Order of two Bloch levels at k = (1/2, 0, 1/2) in a rhombohedral lattice with space group R3̄m

A particle in the infinite continuum has H = −∇² + V, with

V = 0.2 C₁
C₁ = cos(x + z) + cos(y − z) + cos(x − y − z)

The coordinates are the phases bᵢ·r of the conventional cell's reciprocal basis, so ∇² = ∂x² + ∂x∂y + ∂y² + 0.25∂z², with energies in units of ħ²b₁²/2m. Reciprocal vectors G = (h, j, l) have integer entries with j + l − h divisible by 3, and |G|² = h² + hj + j² + 0.25l².

At Bloch vector k = (1/2, 0, 1/2), sector A is odd under (x, y, z) → (−x, −x + y, −z) and (−x, −y, −z). Sector B is even under (x, x − y, z) and (−x, −x + y, −z). Bound their lowest levels, E_A and E_B, and Δ = E_B − E_A.

Bounds and percentage ranges are rounded outwards (lower limits down, upper ones up). Percentages and bounds on Δ come from the printed numbers.

Term by term, V ≥ v = −(0.2×3) = −0.6.

Sector A has symmetrized waves of kinetic energy 0.3125, 1.3125, 1.8125, …, of which eight are needed.

function | kinetic energy t | mean square
f₁ = sin(x/2 + z/2) | 0.3125 | 1/2
f₂ = cos(x/2 − y) sin(3z/2) | 1.3125 | 1/4
f₃ = sin(3x/2 − y − z/2) + sin(x/2 + y − z/2) | 1.8125 | 1
f₄ = sin(x/2 − 5z/2) | 1.8125 | 1/2
f₅ = sin(3x/2 + 3z/2) | 2.8125 | 1/2
f₆ = sin(3x/2 − y + 5z/2) + sin(x/2 + y + 5z/2) | 3.3125 | 1
f₇ = sin(3x/2 − 2y + z/2) − sin(x/2 − 2y − z/2) | 3.3125 | 1
f₈ = sin(3x/2 − 2y − 5z/2) − sin(x/2 − 2y + 5z/2) | 4.8125 | 1

C₁f₁ = −(1/2) f₁ + f₂ + (1/2) f₃ + (1/2) f₅
Vf₁ = −0.1 f₁ + 0.2 f₂ + 0.1 f₃ + 0.1 f₅
C₁f₂ = (1/2) f₁ − (1/4) f₃ − (1/2) f₄ + (1/4) f₆ + (1/4) f₇ − (1/4) f₈
Vf₂ = 0.1 f₁ − 0.05 f₃ − 0.1 f₄ + 0.05 f₆ + 0.05 f₇ − 0.05 f₈

So f₁ has energy θ = 0.3125 − 0.1 = 0.2125, and squared couplings (after normalization) w₂ = 0.2²/2 = 0.02, w₃ = 0.1²×2 = 0.02 and w₅ = 0.1² = 0.01. Orthogonal to f₁ and f₂, H ≥ t + v ≥ 1.8125 − 0.6 = 1.2125. So E = 0.1667 is a lower bound if the Schur complement of H − E on f₁ and f₂ is nonnegative. Each other function lowers that by at most the product of its couplings over t + v − E, which leaves 1/2 × [[a, b], [b, c]], with
a = 0.0458 − 0.02/1.0458 − 0.01/2.0458 ≥ 0.02178
c = 0.5729 − 0.015/1.0458 − 0.01/2.5458 − 0.005/4.0458 ≥ 0.55339
|b| = |0.1 + 0.01/1.0458| ≤ 0.10957
As a > 0 and ac ≥ b², E_A ≥ 0.1667. From above, f₁ + u f₂ has energy (0.2125 + 0.2 u + 0.65625 u²)/(1 + 0.5 u²), and u = −0.18 gives E_A ≤ 0.1947.

Sector B starts at t = 0.3125, 1.3125, 1.8125, …, of which eight are needed.

function | t | mean square
g₁ = cos(x/2 + z/2) | 0.3125 | 1/2
g₂ = cos(x/2 − y) cos(3z/2) | 1.3125 | 1/4
g₃ = cos(3x/2 − y − z/2) + cos(x/2 + y − z/2) | 1.8125 | 1
g₄ = cos(x/2 − 5z/2) | 1.8125 | 1/2
g₅ = cos(3x/2 + 3z/2) | 2.8125 | 1/2
g₆ = cos(3x/2 − y + 5z/2) + cos(x/2 + y + 5z/2) | 3.3125 | 1
g₇ = cos(3x/2 − 2y + z/2) + cos(x/2 − 2y − z/2) | 3.3125 | 1
g₈ = cos(3x/2 − 2y − 5z/2) + cos(x/2 − 2y + 5z/2) | 4.8125 | 1

C₁g₁ = (1/2) g₁ + g₂ + (1/2) g₃ + (1/2) g₅
Vg₁ = 0.1 g₁ + 0.2 g₂ + 0.1 g₃ + 0.1 g₅
C₁g₂ = (1/2) g₁ + (1/4) g₃ + (1/2) g₄ + (1/4) g₆ + (1/4) g₇ + (1/4) g₈
Vg₂ = 0.1 g₁ + 0.05 g₃ + 0.1 g₄ + 0.05 g₆ + 0.05 g₇ + 0.05 g₈

Here θ = 0.3125 + 0.1 = 0.4125, and w₂ = 0.2²/2 = 0.02, w₃ = 0.1²×2 = 0.02 and w₅ = 0.1² = 0.01. Keeping g₁ and g₂, with E = 0.3661 below 1.8125 − 0.6:
a = 0.0464 − 0.02/0.8464 − 0.01/1.8464 ≥ 0.01735
c = 0.4732 − 0.015/0.8464 − 0.01/2.3464 − 0.005/3.8464 ≥ 0.44991
|b| = |0.1 − 0.01/0.8464| ≤ 0.08819
As a > 0 and ac ≥ b², E_B ≥ 0.3661. From above, g₁ + u g₂ has energy (0.4125 + 0.2 u + 0.65625 u²)/(1 + 0.5 u²), and u = −0.22 gives E_B ≤ 0.3909.

So far 0.1714 ≤ Δ ≤ 0.2242, which already puts A lower. Now let P project on a sector's n functions of least kinetic energy, listed above or not. Ritz's upper bound ignores the rest. Schur's lower bound keeps the couplings to them, but lowers V to −0.6 among them. Aronszajn's lowers W = V + 0.6 ≥ 0 to WP(PWP)⁻¹PW, and also bounds the second level, which Temple's inequality needs.

sector | n | Ritz (upper) | Schur | Aronszajn | Temple | (upper − best lower)/splitting | time
A | 1 | 0.213 | 0.153 | 0.158 | 0.123 | 28% | 4 ms
A | 4 | 0.1801 | 0.1747 | 0.1748 | 0.1698 | 2.7% | 4 ms
A | 9 | 0.17598 | 0.17585 | 0.17585 | 0.17551 | 0.065% | 4 ms
A | 21 | 0.1758726 | 0.1758702 | 0.1758702 | 0.1758577 | 0.0012% | 5 ms
B | 1 | 0.413 | 0.331 | 0.339 | 0.276 | 37% | 5 ms
B | 4 | 0.3796 | 0.3738 | 0.3738 | 0.3670 | 2.9% | 5 ms
B | 9 | 0.37522 | 0.37508 | 0.37508 | 0.37463 | 0.070% | 3 ms
B | 21 | 0.3751075 | 0.3751047 | 0.3751047 | 0.3750864 | 0.0014% | 4 ms

Hence 0.1992321 ≤ Δ ≤ 0.1992373, and A is lower. Among all the levels at this k (uncertified), E_A is band 1 and E_B is band 2.

First-order perturbation theory gives Δ = 0.2. Second order gives 0.2125 − 0.02/1 − 0.02/1.5 − 0.01/2.5 ≈ 0.175167 for A, which is provably too low, by about 0.35% of |Δ|. For B it gives 0.4125 − 0.02/1 − 0.02/1.5 − 0.01/2.5 ≈ 0.375167, which is provably too high, by 0.029% to 0.032% of |Δ|.

Against E_B ≈ 0.3751049 (from a more precise calculation), at n = 9 the Ritz value, 0.3752171, is 0.0001122 too high and the Schur bound, 0.3750878, is 0.0000171 too low. The omitted part of the state has mean kinetic energy 5.0 and mean potential −0.004 (uncertified), where the bound assumes −0.6. Giving every omitted function the least of their kinetic energies, 4.8125, makes the Schur bound 0.3750813, which multiplies its error by 1.4.